Weighted Anderson clusters for the spin-1 Heisenberg J₂–J₃ chain

Each site n ∈ ℤ has a spin Sₙ of length 1 (ħ = 1), and

H = Σₙ [Sₙ·Sₙ₊₂ − 0.5 Sₙ·Sₙ₊₃].

Bound the ground-state energy per site, e, by sharing each coupling among its copies in a finite cluster, equally and then optimally.

Gaps come from the printed, rounded bounds.

If the translates of K add up to H, then e is at least K's lowest level. All bounds are verified and rounded outwards. On S₁…S₄, equal shares give

K = (1/2) (S₁·S₃ + S₂·S₄) − (1/2) S₁·S₄.

For total spin 0, with S₁ + S₂ of length 0, 1 or 2, the matrix is [[0, −√3, 0], [−√3, −1/4, −√15/4], [0, −√15/4, −3/4]]. The sectors of K begin at −2.2294 for total spin 0 (3 multiplets), −1.896 for 1 (6), −1.344 for 2 (6), −0.5 for 3 (3) and 0.5 for 4 (1). The lowest is a root of 4λ³ + 4λ² − 15λ − 9. So e ≥ −2.230.

On S₁…S₅, equal shares give

K = (1/3) (S₁·S₃ + S₂·S₄ + S₃·S₅) − (1/4) (S₁·S₄ + S₂·S₅).

The lowest sectors of K begin at −1.631 for total spin 0 (6 multiplets), −1.7815 for 1 (15), −1.594 for 2 (15) and −1.094 for 3 (10). So e ≥ −1.782.

The lowest multiplet has ⟨S₁·S₃⟩ = −1.41, ⟨S₂·S₄⟩ = −1.85 and ⟨S₃·S₅⟩ = −1.41. To first order, moving part of a positive coupling to a copy with a higher mean raises the level. Optimizing and rounding gives

K = 0.42 S₁·S₃ + 0.16 S₂·S₄ + 0.42 S₃·S₅ − 0.25 S₁·S₄ − 0.25 S₂·S₅.

The lowest sectors of K begin at −1.532 for total spin 0, −1.707 for 1, −1.689 for 2 and −1.520 for 3. So e ≥ −1.707. This cluster's −1.700 in the table below uses the shares before rounding.

Matrix-product states of bond dimension χ give e ≤ −1.175 (χ = 2), −1.381 (χ = 4), −1.442 (χ = 8), −1.483 (χ = 16), −1.501 (χ = 32) and −1.509 (χ = 48). The table has each cluster's lower bound with equal shares, that level's total spin, and the bound with optimized shares. A gap is the distance to −1.509 as a fraction of |e| ≈ 1.509.

cluster | states | equal shares | total spin | gap | optimized | gap | time
S₁…S₄ | 81 | −2.230 | 0 | 48% | −2.230 | 48% | 0.01 s
S₁…S₅ | 243 | −1.782 | 1 | 18% | −1.700 | 13% | 0.02 s
S₁…S₆ | 729 | −1.701 | 1 | 13% | −1.679 | 11% | 0.07 s
S₁…S₇ | 2187 | −1.687 | 0 | 12% | −1.670 | 11% | 0.5 s
S₁…S₈ | 6561 | −1.660 | 0 | 10% | −1.618 | 7.2% | 0.5 s
S₁…S₉ | 19683 | −1.623 | 1 | 7.6% | −1.581 | 4.8% | 1 s

So −1.581 ≤ e ≤ −1.509. The lower bound comes from the row S₁…S₉, by a separate certificate that is not printed. On S₁…S₇ optimizing gains 0.017. With the rest kept equal, reweighting Sₙ·Sₙ₊₂ alone recovers 93% of the unrounded gain; Sₙ·Sₙ₊₃ alone, 2% (separate gains need not add up).

On S₁…S₉, the rounded shares below, listed from left to right, prove e ≥ −1.583. This cluster's −1.581 in the table above uses the shares before rounding. At the optimum, some state of the lowest level gives all copies of a term one mean. The means are uncertified.

term | copies' means at equal shares | new shares | common mean at the optimum | trial state
Sₙ·Sₙ₊₂ | −1.50, −1.58, −1.15, −1.08, −1.15, −1.58, −1.50 | 0.1, 0.1, 0.22, 0.16, 0.22, 0.1, 0.1 | −1.313 | −1.286
Sₙ·Sₙ₊₃ | 0.57, 0.39, 0.60, 0.60, 0.39, 0.57 | −0.06, −0.1, −0.09, −0.09, −0.1, −0.06 | 0.534 | 0.448

Periodic rings have the uncertified energies per site −1.5065 for 8 sites (above [−1.581, −1.509]), −1.3208 for 9 (above) and −1.5476 for 10 (inside).

With coupling J on Sₙ·Sₙ₊₃, the cluster S₁…S₅ has these rounded best shares. The upper bounds use χ ≤ 16.

J | equal-share bound | shares of Sₙ·Sₙ₊₂ | Sₙ·Sₙ₊₃ | e ≥ | e ≤
−0.25 | −1.695 | 0.45, 0.1, 0.45 | −0.125, −0.125 | −1.583 | −1.408
−0.75 | −1.919 | 0.41, 0.18, 0.41 | −0.375, −0.375 | −1.863 | −1.630
−1 | −2.092 | 0.4, 0.2, 0.4 | −0.5, −0.5 | −2.050 | −1.808
−1.5 | −2.498 | 0.39, 0.22, 0.39 | −0.75, −0.75 | −2.470 | −2.229